Casimir inequalities for a spin-½ Heisenberg strip with three sites, two triangles and three squares per cell

Each cell n ∈ ℤ has spins aₙ, bₙ and cₙ of length ½ (ħ = 1), and

H = Σₙ [aₙ·cₙ + aₙ·aₙ₊₁ + cₙ·cₙ₊₁ + aₙ·bₙ₊₁ + bₙ·aₙ₊₁ + bₙ·cₙ₊₁ + cₙ·bₙ₊₁].

Bound the ground-state energy per cell, e, in exact rationals by adding angular momenta.

Bounds and percentage ranges are rounded outwards (lower ends down, upper ends up), but a fraction's decimal after ≈ is rounded to the nearest. The gap and percentages come from the printed bounds.

Averaged over n, let x = ⟨aₙ·cₙ⟩, y = ⟨aₙ·aₙ₊₁ + cₙ·cₙ₊₁⟩/2 and z = ⟨aₙ·bₙ₊₁ + bₙ·aₙ₊₁ + bₙ·cₙ₊₁ + cₙ·bₙ₊₁⟩/4, so that e = x + 2y + 4z. A block here is two groups of spins, with one coupling inside each and one between them. The pairs in a group of total length A add up to [A(A + 1) − Σs(s + 1)]/2, and groups of lengths A ≥ B have a scalar product in [−B(A + 1), AB]. A block's lowest level, averaged over its images under the lattice's symmetries, is a linear inequality on the means, and a linear program combines these.

Single bonds give x ≥ −3/4, y ≥ −3/4 and z ≥ −3/4, so e ≥ −3/4 − 3/2 − 3 = −21/4 = −5.25.

Blocks of three spins:
- (a₁ + c₁ + b₂)² ≥ 3/4 (spin ½ or more) puts its three pairs' sum at or above (3/4 − 3×3/4)/2, so x + 2z ≥ −3/4 (the last optimum had −9/4).
- a₂·(a₁ + a₃) ≥ −½×(1 + 1), so y ≥ −1/2 (was −3/4).
- b₂·(a₁ + c₁) ≥ −½×(1 + 1), so z ≥ −1/2 (was −3/4).
Then e = (x + 2z) + 2y + 2z ≥ −3/4 − 1 − 1 = −11/4 = −2.75. An optimal point is x = 1/4, y = −1/2, z = −1/2.

Blocks of four spins:
- a₂·(a₁ + b₁ + a₃) ≥ −½×(3/2 + 1), so 2y + z ≥ −5/4 (was −3/2).
- c₂·(b₁ + c₁ + b₃) ≥ −½×(3/2 + 1), so y + 2z ≥ −5/4 (was −3/2).
Then e = (x + 2z) + (2/3)(2y + z) + (2/3)(y + 2z) ≥ −3/4 − 5/6 − 5/6 = −29/12 ≈ −2.4167. An optimal point is x = 1/12, y = −5/12, z = −5/12.

Blocks of five spins:
- a₂·(a₁ + b₁ + a₃ + b₃) ≥ −½×(2 + 1), so y + z ≥ −3/4 (was −5/6).
Then e = (x + 2z) + 2(y + z) ≥ −3/4 − 3/2 = −9/4 = −2.25. An optimal point is x = −1/4, y = −1/2, z = −1/4. Such blocks of six gain nothing in x, y and z alone.

Bring in the uncoupled p = ⟨aₙ·bₙ + bₙ·cₙ⟩/2, q = ⟨aₙ·bₙ₊₂ + bₙ·aₙ₊₂ + bₙ·cₙ₊₂ + cₙ·bₙ₊₂⟩/4, r = ⟨aₙ·aₙ₊₂ + cₙ·cₙ₊₂⟩/2 and t = ⟨bₙ·bₙ₊₂⟩, which must cancel in the end:
- With a₁ + c₁ of length 0 or 1, −2 b₁·(a₁ + c₁) + a₁·c₁ is at least 0 − 3/4 = −3/4 or −1 + 1/4 = −3/4, so x − 4p ≥ −3/4.
- With a₁ + c₁ of length 0 or 1, −2 b₃·(a₁ + c₁) + a₁·c₁ is at least 0 − 3/4 = −3/4 or −1 + 1/4 = −3/4, so x − 4q ≥ −3/4.
- With a₁ + b₁ + a₃ + b₃ of length 0, 1 or 2, 4 a₂·(a₁ + b₁ + a₃ + b₃) + a₁·b₁ + a₁·a₃ + a₁·b₃ + b₁·a₃ + b₁·b₃ + a₃·b₃ is at least 0 − 3/2 = −3/2, −4 − 1/2 = −9/2 or −6 + 3/2 = −9/2, so 8y + 8z + 2p + 2q + r + t ≥ −9/2.
- b₂·(a₁ + c₁ + a₃ + c₃) ≥ −½×(2 + 1), so z ≥ −3/8.
- a₁·a₃ ≤ ½×½, so r ≤ 1/4.
- b₁·b₃ ≤ ½×½, so t ≤ 1/4.
Then e = (3/4)(x + 2z) + (1/8)(x − 4p) + (1/8)(x − 4q) + (1/4)(8y + 8z + 2p + 2q + r + t) + (1/2)z − (1/4)r − (1/4)t ≥ −9/16 − 3/32 − 3/32 − 9/8 − 3/16 − 1/16 − 1/16 = −35/16 = −2.1875. An optimal point is x = 0, y = −11/32, z = −3/8, p = 3/16, q = 3/16, r = 1/4, t = 1/4.

All two-group blocks of up to six among nine consecutive spins (ordered a₁, b₁, c₁, a₂, …), with 12 unknowns, give e ≥ −401/196 ≈ −2.0459 from 9 inequalities, a separate certificate that is not printed. The uncoupled p, q, r and t were picked with hindsight, by trying subsets of the means in this program's certificate.

From above, take products of blocks in which two groups at full length are coupled to their least total spin. The projection theorem gives the moments, and a bond between blocks has their product. Periods of 1, 2 and 3 cells were searched.
- Single spins, repeated every two cells: point a₁, b₁, c₁ up and a₂, b₂, c₂ down. Then x = 1/4, y = −1/4 and z = −1/4, so e ≤ −5/4 = −1.25.
- Pairs: nothing lower was found.
- Up to four spins, repeated every three cells: couple a₁ + a₃ (spin 1) with a₂ + b₂ (spin 1) to a singlet, so that, for example, ⟨a₁·a₂⟩ = −1/2; likewise c₂ + c₄ with b₃ + c₃; point b₁ up. Then x = 0, y = (−4×1/2 + 2×0)/6 = −1/3 and z = (8×0 − 4×1/2)/12 = −1/6, so e ≤ −4/3 ≈ −1.3333.

Numerically, weighted clusters of 13 spins certify e ≥ −1.953 (2 s for the best cluster tried), and a matrix-product state of bond dimension 32 certifies e ≤ −1.842 (2 s). The gap between the rational bounds −401/196 (from all two-group blocks) and −4/3 is 0.713, about 39% of |e| ≈ 1.842. By the numerical bounds, the rational lower bound's own error is 13 to 29% of that gap.

The matrix-product state has x = 0.1426, y = −0.3602, z = −0.3162, p = 0.1985, q = 0.1667, r = 0.1845 and t = 0.1972 (uncertified). Its excess over −35/16, which includes its own error, is the sum of each inequality's slack times its multiplier:

inequality | slack | multiplier | product
x + 2z ≥ −3/4 | 0.2602 | 3/4 | 0.1952
x − 4p ≥ −3/4 | 0.0986 | 1/8 | 0.0123
x − 4q ≥ −3/4 | 0.2258 | 1/8 | 0.0282
8y + 8z + 2p + 2q + r + t ≥ −9/2 | 0.2009 | 1/4 | 0.0502
z ≥ −3/8 | 0.0588 | 1/2 | 0.0294
r ≤ 1/4 | 0.0655 | 1/4 | 0.0164
t ≤ 1/4 | 0.0528 | 1/4 | 0.0132

These products, from the rounded means, add up to 0.3449.

With coupling J on the z bonds, e = x + 2y + 4Jz. Keep to coupled pairs. Other blocks then matter too:
- a₂·(a₁ + c₂ + a₃) ≥ −½×(3/2 + 1), so x + 2y ≥ −5/4.

J | optimal x, y, z | e ≥
0 to 1 | −1/4, −1/2, −1/4 | −5/4 − J
1 to 4 | 0, −3/8, −3/8 | −3/4 − (3/2)J